Cutting a C₁₂H₁₂ hydrocarbon with one hexagon into fragments: lower bounds in the Hubbard model

The molecule is C₁₂H₁₂, with the SMILES C=CC(=C)c1ccc(C=C)cc1. Its 12 carbons, numbered in that order, have one π orbital each, and the 12 bonds are 1–2–3–4, 5–6–7–8–9–10, 11–12, 3–5, 5–12 and 8–11. The Hamiltonian is H = −Σ tᵢⱼhᵢⱼ + U Σ nᵢ↑nᵢ↓, where hᵢⱼ = Σσ (c†ᵢσ cⱼσ + h.c.) hops along a bond. The hopping tᵢⱼ is 1.1 on 1–2, 3–4 and 9–10, 0.9 on 2–3, 3–5 and 8–9, and 1 on the other bonds, with U = 8.

We bound E₀, the lowest energy of this finite lattice model with 12 π electrons, using interacting pieces of at most six atoms.

Bounds are rounded outwards (lower ones down, upper ones up). Gaps and percentages come from the printed numbers.

From above, the best determinant found, which breaks spin symmetry with |n↑ − n↓| up to 0.96, gives −2.962 and a Lanczos vector of spin 0 over 853,776 determinants gives E₀ ≤ −4.124, with a hopping energy of −7.84. For a lower bound, put xᵢ = nᵢ − 1 and qᵢ = xᵢ²/2. Since Σxᵢ = 0, the on-site terms equal 8Σqᵢ. If H is cut into pieces, E₀ is at least the sum of their lowest eigenvalues, each taken over all electron numbers N and spins S (Anderson's bound).

Start with the bonds. Each term is shared equally among those of the 12 pieces that contain it. Like pieces share a row.

piece | how many | N, S | energy ≥
−1.1h₁₂ + 8q₁ + 4q₂ | 2 | 2, 0 | −0.7203
−0.9h₂₃ + 4q₂ + (8/3)q₃ | 2 | 2, 0 | −0.7865
−1.1h₃₄ + (8/3)q₃ + 8q₄ | 1 | 2, 0 | −0.7904
−0.9h₃₅ + (8/3)(q₃ + q₅) | 1 | 2, 0 | −0.9068
−h₅₆ + (8/3)q₅ + 4q₆ | 4 | 2, 0 | −0.9368
−h₆₇ + 4(q₆ + q₇) | 2 | 2, 0 | −0.8285

So E₀ ≥ −2×0.7203 − 2×0.7865 − 0.7904 − 0.9068 − 4×0.9368 − 2×0.8285 = −10.1150. The pieces' ground states disagree: ⟨q₃⟩ is 0.057 in {3, 4} but 0.101 in {3, 5} (the symmetry-averaged trial state has 0.046). Moving a little of a term to the piece where it contributes the higher energy raises the sum.

The next table tunes the shares, then adds a free-electron piece that spans the whole graph (its minimum is −Σ|one-electron levels|), and then lets overlapping pieces trade terms Sᵢ·Sⱼ, xᵢxⱼ and longer hops that cancel in the sum. A piece that lies inside a larger one is dropped. A linking piece is a bond that those rings miss, with its neighbours if that makes at most six.

pieces | how many | atoms in each | equal | tuned | free piece | trades | gap/hopping energy | seconds
bonds | 12 | 2 | −10.115 | −9.942 | −9.438 | −9.438 | 68% | 1.3
stars (an atom and its neighbours) | 9 | 3–4 | −5.992 | −4.721 | −4.721 | −4.696 | 7.3% | 3.4
connected triples | 15 | 3 | −6.723 | −5.283 | −5.283 | −5.250 | 14% | 4.0
hexagons with linking pieces | 4 | 5–6 | −5.206 | −4.359 | −4.359 | −4.291 | 2.1% | 13
connected sets of four | 21 | 4 | −6.391 | −4.587 | −4.587 | −4.493 | 4.7% | 16
bonds with all their neighbours | 9 | 4–6 | −5.775 | −4.435 | −4.435 | −4.379 | 3.3% | 21

For the hexagons with linking pieces, the three steps remove 78%, 0% and 6% of the equal shares' gap.

Here is a whole certificate on the hexagons with linking pieces, with the shares from the column “trades” rounded. One piece is left with no terms. A piece's slack is its mean in the trial state less its bound.

piece | copies | N, S | energy ≥ | slack
−1.1h₁₂ − 0.66h₂₃ − 0.54h₃₄ − 0.39h₃₅ + 8(q₁ + q₂) + 3.91q₃ + 3.84q₄ + 0.08q₅ + 0.11x₂x₃ + 0.36x₂x₄ − 0.22x₂x₅ − 0.15x₃x₄ − 1.19x₃x₅ − 1.18x₄x₅ − 0.03S₂·S₃ + 0.01S₂·S₄ − 0.08S₂·S₅ − 0.12S₃·S₄ − 0.05S₃·S₅ + 0.15S₄·S₅ | 1 | 4, 0 or 6, 0 | −0.897 | 0.005
−0.24h₂₃ − 0.56h₃₄ − 0.51h₃₅ − 0.35(h₅₆ + h₅,₁₂) + 4.09q₃ + 4.16q₄ + 6.46q₅ + 0.28(q₆ + q₁₂) − 0.11x₂x₃ − 0.36x₂x₄ + 0.22x₂x₅ + 0.15x₃x₄ + 1.19x₃x₅ + 1.18x₄x₅ + 0.47(x₅x₆ + x₅x₁₂) − 0.41x₆x₁₂ + 0.03S₂·S₃ − 0.01S₂·S₄ + 0.08S₂·S₅ + 0.12S₃·S₄ + 0.05S₃·S₅ − 0.15S₄·S₅ + 0.06(S₅·S₆ + S₅·S₁₂) + 0.19S₆·S₁₂ | 1 | 6, 1 | −0.789 | 0.042
−0.65(h₅₆ + h₅,₁₂) − (h₆₇ + h₁₁,₁₂) − 0.66(h₇₈ + h₈,₁₁) + 1.46q₅ + 7.72(q₆ + q₁₂) + 7.76(q₇ + q₁₁) + 1.52q₈ − 0.47(x₅x₆ + x₅x₁₂) + 0.41x₆x₁₂ − 0.49(x₇x₈ + x₈x₁₁) + 0.4x₇x₁₁ − 0.06(S₅·S₆ + S₅·S₁₂ + S₇·S₈ + S₈·S₁₁) − 0.19S₆·S₁₂ − 0.21S₇·S₁₁ | 1 | 6, 0 | −1.631 | 0.084
−0.34(h₇₈ + h₈,₁₁) − 0.9h₈₉ − 1.1h₉,₁₀ + 0.24(q₇ + q₁₁) + 6.48q₈ + 8(q₉ + q₁₀) + 0.49(x₇x₈ + x₈x₁₁) − 0.4x₇x₁₁ + 0.06(S₇·S₈ + S₈·S₁₁) + 0.21S₇·S₁₁ | 1 | 5, 1/2 | −0.983 | 0.044

So E₀ ≥ −0.897 − 0.789 − 1.631 − 0.983 = −4.300. The slacks add up to 0.175, which is this certificate's gap up to rounding, and 48% of that lies in the piece on {5, 6, 7, 8, 11, 12}. The best entry in the table of all the cuts gives −4.291 ≤ E₀ ≤ −4.124.